Handy–Bessis bounds for the potential r (two dimensions, ℓ = 0)

A particle in two dimensions has H = p² + V(r), with V = r and ħ = 2m = 1. Its angular momentum is ℓ = 0. Bound the lowest level of this sector, E₀.

Bounds, including derived ones, are rounded outwards (lower ones down, upper ones up). Widths and widening factors come from the printed numbers.

The reduced radial function u obeys −u″ + Uu = Eu, with U = −0.25r⁻² + r, and vanishes at the origin like √r. The lowest state has no node, so μₜ = ∫rᵗ Gu dr, with G = √r, are the moments of a positive measure. For a test function Gh, (H − E)Gh = GR with
  R = −h″ − r⁻¹h′ + (r − E)h.
At E = E₀, ∫GRu dr = 0. Taking h = rᵗ gives
  μₜ₊₁ − Eμₜ − t²μₜ₋₂ = 0
With μ₀ = 1, in terms of E and μ₋₁,
  μ₁ = E
  μ₂ = E² + μ₋₁
  μ₃ = 4 + E³ + Eμ₋₁
  μ₄ = 13E + E⁴ + E²μ₋₁
  μ₅ = 29E² + E⁵ + 16μ₋₁ + E³μ₋₁

Their Hankel matrix must be positive, also when weighted by r⁻¹. For instance,
  μ₋₁μ₁ − 1 = −1 + Eμ₋₁ ≥ 0
  μ₂ − μ₁² = μ₋₁ ≥ 0
Where that fails, some h has R > 0, which the integral above forbids at E₀. At E = 1.2,
  h = r³ − 30r + 80
  h′ = 3r² − 30
  h″ = 6r
  R = r⁴ − 1.2r³ − 30r² + 107r − 96 + 30r⁻¹
R is positive for r > 0, with minimum 6.8 at r ≈ 0.673. As h > 0 too, the local energy E + R/h exceeds E, and E₀ > 1.2 (Barta).
At E = 2.1,
  h = r⁵ + 3000r⁴ − 28000r³ + 80000r² − 10000r − 170000
  h′ = 5r⁴ + 12000r³ − 84000r² + 160000r − 10000
  h″ = 20r³ + 36000r² − 168000r + 160000
  R = r⁶ + 2997.9r⁵ − 34300r⁴ + 138775r³ − 226000r² + 103000r + 37000 + 10000r⁻¹
R is positive for r > 0, with minimum 1200 at r ≈ 1.92. Here h changes sign at r ≈ 2.82. Kept only where h < 0, so that hR < 0, the test function is a trial state of energy below E, so E₀ < 2.1.
The table has the best bounds found as more moments are used, each with an exactly checked h. Diagonalization guides the search for E. The interval's width is relative to the first excitation energy in this sector, E₁ − E₀ ≈ 1.93.

moments up to | matrix size | E₀ | width | seconds
r² | 2 | none | — | 0.06
r⁴ | 3 | ≥ 1.39 | — | 0.02
r⁶ | 4 | [1.693, 1.99] | 0.15 | 0.02
r⁸ | 5 | [1.694, 1.761] | 0.035 | 0.03
r¹⁰ | 6 | [1.730, 1.7386] | 0.0045 | 0.03
r¹² | 7 | [1.7365, 1.7386] | 0.0011 | 0.04
r¹⁴ | 8 | [1.737186, 1.73741] | 1.2×10⁻⁴ | 0.04
r¹⁶ | 9 | [1.737186, 1.737234] | 2.5×10⁻⁵ | 0.05
r²⁰ | 11 | [1.73721747, 1.7372184] | 4.8×10⁻⁷ | 0.07
r²⁴ | 13 | [1.73721778, 1.73721780] | 1.0×10⁻⁸ | 0.1

With moments up to r⁸: leaving out the matrix weighted by r⁻¹ widens the interval to [1.694, 1.782], by a factor of 1.3. Any positive factor may multiply both the measure and the test function, which changes the recursion. With moments up to r⁸, and factors scaled to the diagonalized state's size:

factor | E₀ | width
exp(−0.4r) | [1.728, 1.7407] | 0.0066
exp(−r) | [1.7364, 1.7400] | 0.0019
exp(−2r) | [1.73710, 1.7389] | 9.3×10⁻⁴

With the factor exp(−2r),
  R = −h″ + (4 − r⁻¹)h′ + (r − 4 + 2r⁻¹ − E)h
  μₜ₊₁ − [4 + E]μₜ + 2(2t + 1)μₜ₋₁ − t²μₜ₋₂ = 0
At E = 1.7,
  h = r³ + 2.4r² + 3.1r + 1.56
  h′ = 3r² + 4.8r + 3.1
  h″ = 6r + 4.8
  R = r⁴ − 3.3r³ + 3.42r² − 1.11r + 0.108 + 0.02r⁻¹
R is positive for r > 0, with minimum 0.058 at r ≈ 1.39. Also h > 0, so E₀ > 1.7.
At E = 1.74,
  h = r⁵ − 2.2r⁴ − 10.7r³ − 31r² − 39.3r − 19.64
  h′ = 5r⁴ − 8.8r³ − 32.1r² − 62r − 39.3
  h″ = 20r³ − 26.4r² − 64.2r − 62
  R = r⁶ − 7.94r⁵ + 23.928r⁴ − 34.182r³ + 24.04r² − 7.758r + 0.9336 + 0.02r⁻¹
R is positive for r > 0, with minimum 0.027 at r ≈ 1.11. Here h changes sign at r ≈ 5.46, so E₀ < 1.74.

moments up to | E₀ with this factor | width | seconds
r² | ≥ 0.39 | — | 0.01
r⁴ | [1.711, 2.26] | 0.28 | 0.02
r⁶ | [1.713, 1.7390] | 0.013 | 0.02
r⁸ | [1.73710, 1.7389] | 9.3×10⁻⁴ | 0.03
r¹⁰ | [1.73711, 1.737225] | 6.0×10⁻⁵ | 0.03
r¹² | [1.7372171, 1.737225] | 4.1×10⁻⁶ | 0.04
r¹⁴ | [1.73721742, 1.73721786] | 2.3×10⁻⁷ | 0.04

Together, these bounds put E₀ in [1.73721778, 1.73721780]. E₀ is concave in the coefficient of r in V, with slope ⟨r⟩. The same method gives E₀ ≥ 1.6551707 at 0.93 and E₀ ≥ 1.81737 at 1.07. The chords to E₀ ≤ 1.73721780 at 1 put ⟨r⟩ in [1.145, 1.173], and diagonalization gives 1.158.

Perturbation theory about the Coulomb potential −1/r, whose lowest state is √r exp(−r), multiplies that state by 1 + h₁ + h₂ + …, with
  h₁ = r − 0.25r²
  h₂ = (33r² − 20r³ + 3r⁴)/96
Its partial sums, of the terms as rounded, compare with the best bounds on E₀ as follows.

order | energy term | sum | (sum − nearer bound)/(E₁ − E₀)
0 and 1 | 2 | 2.0000 | 0.14
2 | −0.375 | 1.6250 | −0.058
3 | 5/32 ≈ 0.1563 | 1.7813 | 0.023
4 | −43/512 ≈ −0.0840 | 1.6973 | −0.021
5 | 395/2048 ≈ 0.1929 | 1.8902 | 0.079
6 | ≈ −0.9235 | 0.9667 | −0.40

Let E* be the lowest level for ℓ = 1. With test functions r^(3/2) exp(−2r) h,
  R = −h″ + (4 − 3r⁻¹)h′ + (r − 4 + 6r⁻¹ − E)h
  μₜ₊₁ − [4 + E]μₜ + 2(2t + 3)μₜ₋₁ − t(t + 2)μₜ₋₂ = 0
  μ₋₁ = (4 + E − μ₁)/6
  μ₂ = −8 + 0.5E + 3.5μ₁ + Eμ₁
  μ₃ = −24 − 6E + 0.5E² + 7.5Eμ₁ + E²μ₁
At E = 2.8,
  h = r³ + 3r² + 2r + 1.9
  h′ = 3r² + 6r + 2
  h″ = 6r + 6
  R = r⁴ − 3.8r³ − 0.4r² + 15.3r − 16.92 + 5.4r⁻¹
R is positive for r > 0, with minimum 0.22 at r ≈ 2.22. Also h > 0, so E* > 2.8.
At E = 2.877,
  h = r⁵ − 4r⁴ − 6.7r³ − 24.4r² − 27.6r − 13.7
  h′ = 5r⁴ − 16r³ − 20.1r² − 48.8r − 27.6
  h″ = 20r³ − 48r² − 40.2r − 48.8
  R = r⁶ − 10.877r⁵ + 46.808r⁴ − 101.3241r³ + 115.5988r² − 64.9948r + 13.4149 + 0.6r⁻¹
R is positive for r > 0, with minimum 0.14 at r ≈ 0.795. Here h changes sign at r ≈ 5.95, so E* < 2.877.
Moments up to r¹⁴ put E* in [2.8720964, 2.87209798], and E* − E₀ in [1.1348786, 1.1348802].